Bose–Hubbard model on the honeycomb lattice at fixed chemical potential: moment bootstrap

Each site of the infinite honeycomb lattice holds any number of bosons, n = b†b. A site has 3 neighbours.
H = −Σ_⟨ij⟩ (b_i†b_j + h.c.) + 5 Σ n_i(n_i − 1) − 7 Σ n_i.
Bound e, the lowest energy per site over all particle numbers.

Bounds and proved ranges are rounded outwards (lower ends down, upper ends up). Gaps come from the rounded bounds.

For a first lower bound, dropping (b_i − b_j)†(b_i − b_j) ≥ 0 from every bond leaves 5n(n − 1) − 10n on each site. For n = 0, 1, 2, … this convex function starts 0, −10, −10, 0, so e ≥ −10.

Trial states give the upper bounds −8.028 from a mean-field product with ⟨n⟩ = 1.33 and |⟨b⟩| = 0.95; −8.108 from a product of clusters of 4 sites.

The bootstrap works with the moments of a large periodic lattice's ground state, which stays a ground state when averaged over the space group, complex conjugation and the global phase. Let 1 be a neighbour of site 0, and average over the choices. Then
e = −7⟨n⟩ + 5⟨b†²b²⟩ − 3⟨b₀†b₁⟩.
Minimizing this under constraints that the ground state obeys gives a lower bound. For any operators O, the matrix ⟨O†O′⟩ is positive (positivity), and ⟨[H, O]⟩ = 0 (stationarity). As no O can lower the energy, the matrix G(O, O′) = ½⟨O†[H, O′] + O′†[H, O]⟩ is positive too (stability). For example,
G(b, b) = 7⟨n⟩ − 10⟨b†²b²⟩ + 3⟨b₀†b₁⟩
G(b†, b†) = −7 + 13⟨n⟩ + 10⟨b†²b²⟩ − 3⟨b₀†b₁⟩
G(n, n) = 3⟨b₀†b₁⟩
G(b², b²) = 4⟨b†²b²⟩ − 20⟨b†³b³⟩ + 6⟨b₀†²b₀b₁⟩
G(b†b², b†b²) = −3⟨b†²b²⟩ − 23⟨b†³b³⟩ − 10⟨b†⁴b⁴⟩ + 6⟨b₀†²b₀b₁⟩ + 3⟨b₀†³b₀²b₁⟩
G(b†², b†²) = −8 + 104⟨n⟩ + 116⟨b†²b²⟩ + 20⟨b†³b³⟩ − 12⟨b₀†b₁⟩ − 6⟨b₀†²b₀b₁⟩
G(b, b†b²) = −3⟨b†²b²⟩ − 10⟨b†³b³⟩ + 3⟨b₀†²b₀b₁⟩

The first rung is positivity for the operators 1, b₀², b₀³, and b, b† and n on site 0 and its 3 neighbours. Later rungs add stationarity and stability, which grow with the moments in use, and these groups of operators with their adjoints (not counting any that the first rung has):
hops (24 operators): b_i†b_j, n_j on bonds with an end within one step
far (30 operators): b within three steps
two-step (18 operators): b_i†b_k for two-step paths that contain site 0
cubics (104 operators): b_i, n_i b_i, n_i b_j, b_i†b_j² on the hops' bonds
pairs (37 operators): b_i², b_i b_j there
quartics (55 operators): b_i†²b_i², b_i†²b_i b_j, n_i n_j there
integers: ⟨O†(n₀ − m)(n₀ − m − 1)O′⟩ is positive, for m = 0…3 and O of degree 2 or less
Each dual certificate is checked in interval arithmetic. Its residual is controlled by a priori bounds ⟨b†ᵏbᵏ⟩ ≤ 2.0, 2.0, 1.3, 0.77, … for k = 1, 2, …, which follow from G(bᵏ, bᵏ) ≥ 0.

Each row keeps the earlier constraints. Where there was a choice, the first column shows the gap that each candidate would leave, and the best was taken. Gaps to −8.108 are relative to the size of the best trial state's hopping energy, which is 2.74.
gap if added | added | moments | largest matrix | e ≥ | gap | seconds (other candidates excluded)
– | first rung | 7 | 5 | −11.251 | 115% | 0.01
– | stationarity and stability | 11 | 5 | −11.251 | 115% | 0.02
hops 23%, far 115%, two-step 73%, cubics 37%, pairs 115%, quartics 71%, integers 69% | hops | 111 | 29 | −8.750 | 23% | 0.1
far 23%, two-step 22%, cubics 19%, pairs 20%, quartics 12%, integers 23% | quartics | 316 | 84 | −8.437 | 12% | 0.5
far 12%, two-step 11%, cubics 11%, pairs 12%, integers 11% | two-step | 631 | 102 | −8.404 | 11% | 2
far 11%, cubics 9.9%, pairs 11%, integers 9.9% | integers | 730 | 102 | −8.379 | 9.9% | 2
far 9.9%, cubics 9.0%, pairs 9.8% | cubics | 1450 | 102 | −8.354 | 9.0% | 9
far 8.6%, pairs 8.9% | far | 1560 | 102 | −8.345 | 8.6% | 10
– | pairs | 1641 | 102 | −8.345 | 8.6% | 12
The last rung has 117 stationarity equations. Its gap is 20% without stability, 19%* without quartics, 12% without hops, 9.8% without cubics, 9.7% without two-step, 9.6% without integers, 8.9% without far, 8.9% without stationarity and still 8.6% without pairs. An asterisk means that the solver stalled short of the optimum, and the entry is the best that was certified with those constraints or some of them.

Some optimal moments of the first and last rungs follow. They are uncertified, and quantities at an optimum use their unrounded values. Extremizing a moment on the last rung, with the energy held below the best trial state's, proves a range for it. A dash marks a first-rung moment that isn't in e, or a range that wasn't calculated.
moment | first rung | last rung | proved range
⟨n⟩ | 1.50 | 1.35 | 1.17 to 1.48
⟨b†²b²⟩ | 0.75 | 0.80 | 0.44 to 1.08
⟨b₀†b₁⟩ | 1.50 | 0.97 | 0.68 to 1.10
⟨n₀n₁⟩ | – | 1.738 | –
⟨b†³b³⟩ | – | 0.110 | –
At the last optimum, G(b, b†b²)² ≤ G(b, b) G(b†b², b†b²) reads 0.696² ≤ 4.34 × 1.25. The density is strictly between 1 and 2, which excludes a Mott insulator of integer filling. In all, −8.345 ≤ e ≤ −8.108. Fitted to the last rung's moments, the operator A ≈ b₀ + 1.59n₀b₀ − 0.71 Σ_j b_j + 0.17n₀ Σ_j b_j − 0.36 Σ_j n_j b_j has ⟨A†A⟩ = 0.022 before rounding, against 1.3 for its first term alone, so its square is a nearly tight constraint.

With stationarity, stability, hops, quartics and two-step added, at other chemical potentials:
coefficient of Σ n | e ≥ | trial state's e | ⟨n⟩
−2 | −2.96 | −2.62 | 0.66 to 1.07
−9/2 | −5.38 | −5.09 | 0.85 to 1.28
−19/2 | −12.18 | −11.79 | 1.35 to 1.83
−12 | −16.60 | −16.18 | 1.60 to 2.08